Ground-state bootstrap of a chain of double wells

On the whole of ℝ³, with ħ = 1, H = ½(p_x² + p_y² + p_z²) + V and
  V = −2(x² + y² + z²) + (x⁴ + y⁴ + z⁴) + 0.5[(x − y)² + (y − z)²] + (x + y + z).
Bound the ground energy E₀ on both sides.

Bounds, including derived ones, are rounded outwards (lower ones down, upper ones up). Widths, growth factors and percentages come from the printed numbers, and keep two significant digits.

Expanded, V = x⁴ + y⁴ + z⁴ − 1.5x² − xy − y² − yz − 1.5z² + x + y + z. The ground state is invariant under (x, z) → (z, x). The partial derivatives of V are
  V_x = 4x³ − 3x − y + 1
  V_y = 4y³ − x − 2y − z + 1
  V_z = 4z³ − y − 3z + 1
Stationarity, ⟨[H, O]⟩ = 0, gives
  O = xp_x: ⟨p_x²⟩ = 4⟨x⁴⟩ − 3⟨x²⟩ − ⟨xy⟩ + ⟨x⟩
  O = yp_y: ⟨p_y²⟩ = 4⟨y⁴⟩ − ⟨xy⟩ − 2⟨y²⟩ − ⟨yz⟩ + ⟨y⟩
  O = p_x: 4⟨x³⟩ − 3⟨x⟩ − ⟨y⟩ + 1 = 0
  O = p_y: 4⟨y³⟩ − ⟨x⟩ − 2⟨y⟩ − ⟨z⟩ + 1 = 0
  O = xp_y − yp_x: −4⟨x³y⟩ + 4⟨xy³⟩ − ⟨x²⟩ + ⟨xy⟩ − ⟨xz⟩ + ⟨y²⟩ + ⟨x⟩ − ⟨y⟩ = 0
So E₀ = ⟨ε⟩, with ε = 3x⁴ + 3y⁴ + 3z⁴ − 3x² − 2xy − 2y² − 2yz − 3z² + 1.5x + 1.5y + 1.5z.

Every state has ⟨O†O⟩ ≥ 0, and the ground state also has ⟨O†[H, O]⟩ ≥ 0, as O cannot lower its energy. For O = ∂_x + W, with a polynomial W, these are ⟨P⟩ ≥ 0 and ⟨N⟩ ≥ 0, where
  P = xV_x + W² − W_x, N = ½V_xx − 2WV_x + 0.5|∇W|², and likewise in the other variables.

From below:
  O = ∂_x + 1.4 + 0.64x − 0.51y − 0.11z − x² + 0.01xy − 0.25y² − 0.11z²: P₁ = 5x⁴ − 0.02x³y + 0.5001x²y² + 0.22x²z² − 0.005xy³ − 0.0022xyz² + 0.0625y⁴ + 0.055y²z² + 0.0121z⁴ − 1.28x³ + 1.0328x²y + 0.22x²z − 0.3302xy² − 0.0022xyz − 0.1408xz² + 0.255y³ + 0.055y²z + 0.1122yz² + 0.0242z³ − 5.3904x² − 1.6248xy − 0.1408xz − 0.4399y² + 0.1122yz − 0.2959z² + 4.792x − 1.438y − 0.308z + 1.32
  O = ∂_y + 1.4 − 0.5x + 0.96y − 0.5z − 0.25x² − 0.01xy − 0.92y² − 0.01yz − 0.25z²: P₂ = 0.0625x⁴ + 0.005x³y + 0.4601x²y² + 0.005x²yz + 0.125x²z² + 0.0184xy³ + 0.0002xy²z + 0.005xyz² + 4.8464y⁴ + 0.0184y³z + 0.4601y²z² + 0.005yz³ + 0.0625z⁴ + 0.25x³ − 0.47x²y + 0.25x²z + 0.9008xy² + 0.02xyz + 0.25xz² − 1.7664y³ + 0.9008y²z − 0.47yz² + 0.25z³ − 0.45x² − 1.988xy + 0.5xz − 3.6544y² − 1.988yz − 0.45z² − 1.39x + 5.528y − 1.39z + 1
  O = ∂_z + 1.4 − 0.11x − 0.51y + 0.64z − 0.11x² − 0.25y² + 0.01yz − z²: P₃ = 0.0121x⁴ + 0.055x²y² − 0.0022x²yz + 0.22x²z² + 0.0625y⁴ − 0.005y³z + 0.5001y²z² − 0.02yz³ + 5z⁴ + 0.0242x³ + 0.1122x²y − 0.1408x²z + 0.055xy² − 0.0022xyz + 0.22xz² + 0.255y³ − 0.3302y²z + 1.0328yz² − 1.28z³ − 0.2959x² + 0.1122xy − 0.1408xz − 0.4399y² − 1.6248yz − 5.3904z² − 0.308x − 1.438y + 4.792z + 1.32
  ε − 0.5P₁ − 0.5P₂ − 0.5P₃ = 0.4627x⁴ + 0.0075x³y − 0.5076x²y² − 0.0014x²yz − 0.2825x²z² − 0.0067xy³ − 0.0001xy²z − 0.0014xyz² + 0.5143y⁴ − 0.0067y³z − 0.5076y²z² + 0.0075yz³ + 0.4627z⁴ + 0.5029x³ − 0.3375x²y − 0.1646x²z − 0.3128xy² − 0.0078xyz − 0.1646xz² + 0.6282y³ − 0.3128y²z − 0.3375yz² + 0.5029z³ + 0.06815x² − 0.2497xy − 0.1092xz + 0.2671y² − 0.2497yz + 0.06815z² − 0.047x + 0.174y − 0.047z − 1.82
This is −1.98 plus a sum of squares, whose exact Gram matrix has size 9.
Hence E₀ ≥ −1.98.

From above:
  O = ∂_x + 2.7x − 0.1y: N₄ = −21.6x⁴ + 0.8x³y + 22.2x² + 4.8xy − 0.2y² − 5.4x + 0.2y + 2.15
  O = ∂_y − 0.1x + 3y − 0.1z: N₅ = 0.8xy³ − 24y⁴ + 0.8y³z − 0.2x² + 5.6xy − 0.4xz + 18y² + 5.6yz − 0.2z² + 0.2x − 6y + 0.2z + 3.51
  O = ∂_z − 0.1y + 2.7z: N₆ = 0.8yz³ − 21.6z⁴ − 0.2y² + 4.8yz + 22.2z² + 0.2y − 5.4z + 2.15
  −ε − 0.15N₄ − 0.14N₅ − 0.15N₆ + 0.08V_x + 0.07V_y + 0.08V_z = 0.24x⁴ − 0.12x³y − 0.112xy³ + 0.36y⁴ − 0.112y³z − 0.12yz³ + 0.24z⁴ + 0.32x³ + 0.28y³ + 0.32z³ − 0.302x² + 0.496xy + 0.056xz − 0.46y² + 0.496yz − 0.302z² − 1.028x − 1.02y − 1.028z − 0.9064
This is −2.9 plus a sum of squares, whose exact Gram matrix has size 9.
Hence E₀ ≤ 2.9.

Give weight 1 to x, y and z and weight 2 to each momentum. Both conditions, for all O up to a total weight, and stationarity, for products of two such O, form a semidefinite program in the moments. Its least and greatest ⟨H⟩ bound E₀, and its duals are checked exactly. The width between the bounds is relative to the zero-point energy, E₀ − min V ≈ 4.68.

constraints | free moments | lower | upper | width | seconds
⟨V⟩ with position moments only | 21 | −6.1686 | none | — | 0.03
weight 2, without ⟨O†[H, O]⟩ ≥ 0 | 18 | −1.86 | none | — | 0.04
weight 2 (13 operators) | 28 | −1.86 | 1.74 | 0.77 | 0.07
weight 3 (32 operators) | 78 | −1.503 | −1.20 | 0.065 | 0.5
weight 4 (71 operators) | 149 | −1.48647 | −1.4777 | 0.0019 | 5
weight 5 (140 operators) | 297 | −1.4860792 | −1.486057 | 4.7×10⁻⁶ | 70

Trial states give E₀ ≤ −1.470 (Hartree product) and E₀ ≤ −1.4860772 (24 oscillator states a variable). The bootstrap's upper bound passes the first at weight 4.

With constraints left out at weight 3, each bound's distance from the opposite end of the best interval, [−1.4860792, −1.4860772], grows by the factor in brackets:

restriction | lower | upper
momenta appear in no product | −1.508 (×1.3) | 1.70 (×11)
no O above weight 2 mixes variables | −1.504 (×1.1) | −0.89 (×2.1)
⟨O†O⟩ only without momenta | −4.56 (×180) | 1.92 (×12)
⟨O†[H, O]⟩ ≥ 0 only to weight 2, stationarity kept | −1.86 (×22) | 1.74 (×11)
no O of weight 3 acts on y | −1.520 (×2.0) | 0.19 (×5.9)

The same constraints bound other means. The further columns are uncertified.

mean of | certified at weight 3 | a loose optimum at weight 2, without ⟨O†[H, O]⟩ ≥ 0 | Hartree product state
x | [−0.86, −0.72] | −0.31 | −0.85
y | [−0.87, −0.75] | −0.33 | −0.87
x² | [0.893, 0.960] | 1.01 | 0.94
y² | [0.885, 0.955] | 0.99 | 0.94
xy | [0.675, 0.769] | 0.71 | 0.75
xz | [0.59, 0.75] | 0.63 | 0.73
x⁴ | [1.33, 1.46] | 1.17 | 1.44
p_x² | [1.22, 1.38] | 0.64 | 1.33

The covariance of x and y is in [−0.08, 0.23], which leaves its sign open. O = x − z + 0.22x² + 0.07xy − 0.07yz − 0.22z² − 0.02x³ + 0.02z³ has zero mean, ⟨O[H, O]⟩ ≤ 0.4322 and ⟨O²⟩ ≥ 0.1392, so E₁ − E₀ ≤ 3.105 (diagonalization gives 1.949). A Gaussian with variances 0.17, 0.16 and 0.17, centred at (−0.88, −0.89, −0.88), gives E₀ ≤ −1.332, above the best upper bound by 3.3% of the zero-point energy.